Temple's inequality by Wick ordering in two dimensions

(a) A particle in two dimensions has H = −∇² + V with V = x⁴/4 + x²y²/5 + y⁴/10 + x² + 2xy + y² (ħ²/2m = 1). E₀ is its lowest energy. Enclose E₀ from the mean and variance of H in a Gaussian.
(b) As in (a), with V = x⁴/4 + x²y²/5 + y⁴/4 + x² + 2xy + y².
(c) As in (a), with V = x⁴/4 + x²y²/5 + y⁴ + x² + 2xy + y².

Bounds are rounded outwards (lower ones down, upper ones up), and energy variances are rounded up. Gaps and percentages come from the rounded numbers as printed.

(a) The ground state is unchanged by every reversal of coordinates that keeps V; let E₁ be the next such level. With V₀ = x² + y²,
  V − V₀ = (1/4)(x² − 3y²/5)² + y⁴/100 + (1/2)(xy + 2)² − 2
V₀'s first such excited state is the one that grows as x² times its Gaussian, at 1 + 1 + 2 + 2 = 6, so E₁ ≥ 6 − 2 = 4 = ρ. If E₁ ≥ ρ, then (H − E₀)(H − ρ) ≥ 0, so a state of mean energy η < ρ and variance σ² gives Temple's bounds η − σ²/(ρ − η) ≤ E₀ ≤ η.

If a Gaussian φ² gives x the variance α, the Wick powers :x²: = x² − α, :x³: = x³ − 3αx and :x⁴: = x⁴ − 6αx² + 3α² are orthogonal, with ⟨(:xⁿ:)²⟩ = n!αⁿ. Mixed powers are their products. In them, the constant term of Hφ/φ is η and the rest gives σ².

Take φ = e^(−x² − y²/2), with variances (1/4, 1/2). Then
  Hφ/φ = x⁴/4 + x²y²/5 + y⁴/10 − 3x² + 2xy + 3
    = (1/4):x⁴: + (1/5):x²y²: + (1/10):y⁴: − (101/40):x²: + 2:xy: + (7/20):y²: + 767/320
  σ² = (1/4)²(3/32) + (1/5)²(1/16) + (1/10)²(3/2) + (101/40)²(1/8) + 2²(1/8) + (7/20)²(1/2) ≤ 1.39
with 57% of that from :x²:. So η = 767/320 and E₀ ≥ 767/320 − 1.39/(4 − 767/320) = 50227/32832 > 1.52.

Take φ = e^(−5x²/8 − 5y²/8), with variances (2/5, 2/5). Then
  Hφ/φ = x⁴/4 + x²y²/5 + y⁴/10 − 9x²/16 + 2xy − 9y²/16 + 5/2
    = (1/4):x⁴: + (1/5):x²y²: + (1/10):y⁴: + (47/400):x²: + 2:xy: − (97/400):y²: + 9/4
  σ² = (1/4)²(384/625) + (1/5)²(64/625) + (1/10)²(384/625) + (47/400)²(8/25) + 2²(4/25) + (97/400)²(8/25) ≤ 0.712
with 90% of that from :xy:. So η = 9/4 and E₀ ≥ 9/4 − 0.712/(4 − 9/4) = 6451/3500 > 1.84.

So 1.84 ≤ E₀ ≤ 2.25, a gap of 20% of the zero-point energy. Numerically (uncertified) E₀ ≈ 2.092. On the same scale the lower bounds 1.52 and 1.84 miss it by 27% and 12%, and the upper bounds 2.40 and 2.25 by 15% and 7.6%.

(b) With V₀ = x² + y²,
  V − V₀ = (1/4)(x² + 2y²/5 − 2)² + (21/100)(y² − 10/7)² + (x + y)² − 10/7
V₀'s first such excited state is the one that grows as x² times its Gaussian, at 1 + 1 + 2 + 2 = 6, so E₁ ≥ 6 − 10/7 = 32/7 = ρ.

Take φ = e^(−x²/2 − y²), with variances (1/2, 1/4). Then
  Hφ/φ = x⁴/4 + x²y²/5 + y⁴/4 + 2xy − 3y² + 3
    = (1/4):x⁴: + (1/5):x²y²: + (1/4):y⁴: + (4/5):x²: + 2:xy: − (101/40):y²: + 803/320
  σ² = (1/4)²(3/2) + (1/5)²(1/16) + (1/4)²(3/32) + (4/5)²(1/2) + 2²(1/8) + (101/40)²(1/8) ≤ 1.72
with 46% of that from :y²:. So η = 803/320 and E₀ ≥ 803/320 − 1.72/(32/7 − 803/320) > 1.67.

Take φ = e^(−3x²/4 − 3y²/4), with variances (1/3, 1/3). Then
  Hφ/φ = x⁴/4 + x²y²/5 + y⁴/4 − 5x²/4 + 2xy − 5y²/4 + 3
    = (1/4):x⁴: + (1/5):x²y²: + (1/4):y⁴: − (41/60):x²: + 2:xy: − (41/60):y²: + 106/45
  σ² = (1/4)²(8/27) + (1/5)²(4/81) + (1/4)²(8/27) + (41/60)²(2/9) + 2²(1/9) + (41/60)²(2/9) ≤ 0.691
with 64% of that from :xy:. So η = 106/45 and E₀ ≥ 106/45 − 0.691/(32/7 − 106/45) > 2.04.

So 2.04 ≤ E₀ ≤ 2.36, a gap of 15% of the zero-point energy. Numerically (uncertified) E₀ ≈ 2.189. On the same scale the lower bounds 1.67 and 2.04 miss it by 24% and 6.8%, and the upper bounds 2.51 and 2.36 by 15% and 7.8%.

(c) With V₀ = x² + y²,
  V − V₀ = (1/4)(x² − 8y²/5)² + 9y⁴/25 + (xy + 1)² − 1
V₀'s first such excited state is the one that grows as x² times its Gaussian, at 1 + 1 + 2 + 2 = 6, so E₁ ≥ 6 − 1 = 5 = ρ.

Take φ = e^(−x²/2 − y²), with variances (1/2, 1/4). Then
  Hφ/φ = x⁴/4 + x²y²/5 + y⁴ + 2xy − 3y² + 3
    = (1/4):x⁴: + (1/5):x²y²: + :y⁴: + (4/5):x²: + 2:xy: − (7/5):y²: + 53/20
  σ² = (1/4)²(3/2) + (1/5)²(1/16) + (3/32) + (4/5)²(1/2) + 2²(1/8) + (7/5)²(1/8) ≤ 1.26
with 40% of that from :xy:. So η = 53/20 and E₀ ≥ 53/20 − 1.26/(5 − 53/20) = 1987/940 > 2.113.

Take φ = e^(−5x²/8 − 7y²/8), with variances (2/5, 2/7). Then
  Hφ/φ = x⁴/4 + x²y²/5 + y⁴ − 9x²/16 + 2xy − 33y²/16 + 3
    = (1/4):x⁴: + (1/5):x²y²: + :y⁴: + (53/560):x²: + 2:xy: − (751/2800):y²: + 1261/490
  σ² = (1/4)²(384/625) + (1/5)²(64/1225) + (384/2401) + (53/560)²(8/25) + 2²(4/35) + (751/2800)²(8/49) ≤ 0.673
with 68% of that from :xy:. So η = 1261/490 and E₀ ≥ 1261/490 − 0.673/(5 − 1261/490) > 2.296.

So 2.296 ≤ E₀ ≤ 2.574, a gap of 11% of the zero-point energy. Numerically (uncertified) E₀ ≈ 2.4747. On the same scale the lower bounds 2.113 and 2.296 miss it by 15% and 7.2%, and the upper bounds 2.650 and 2.574 by 7.1% and 4.0%.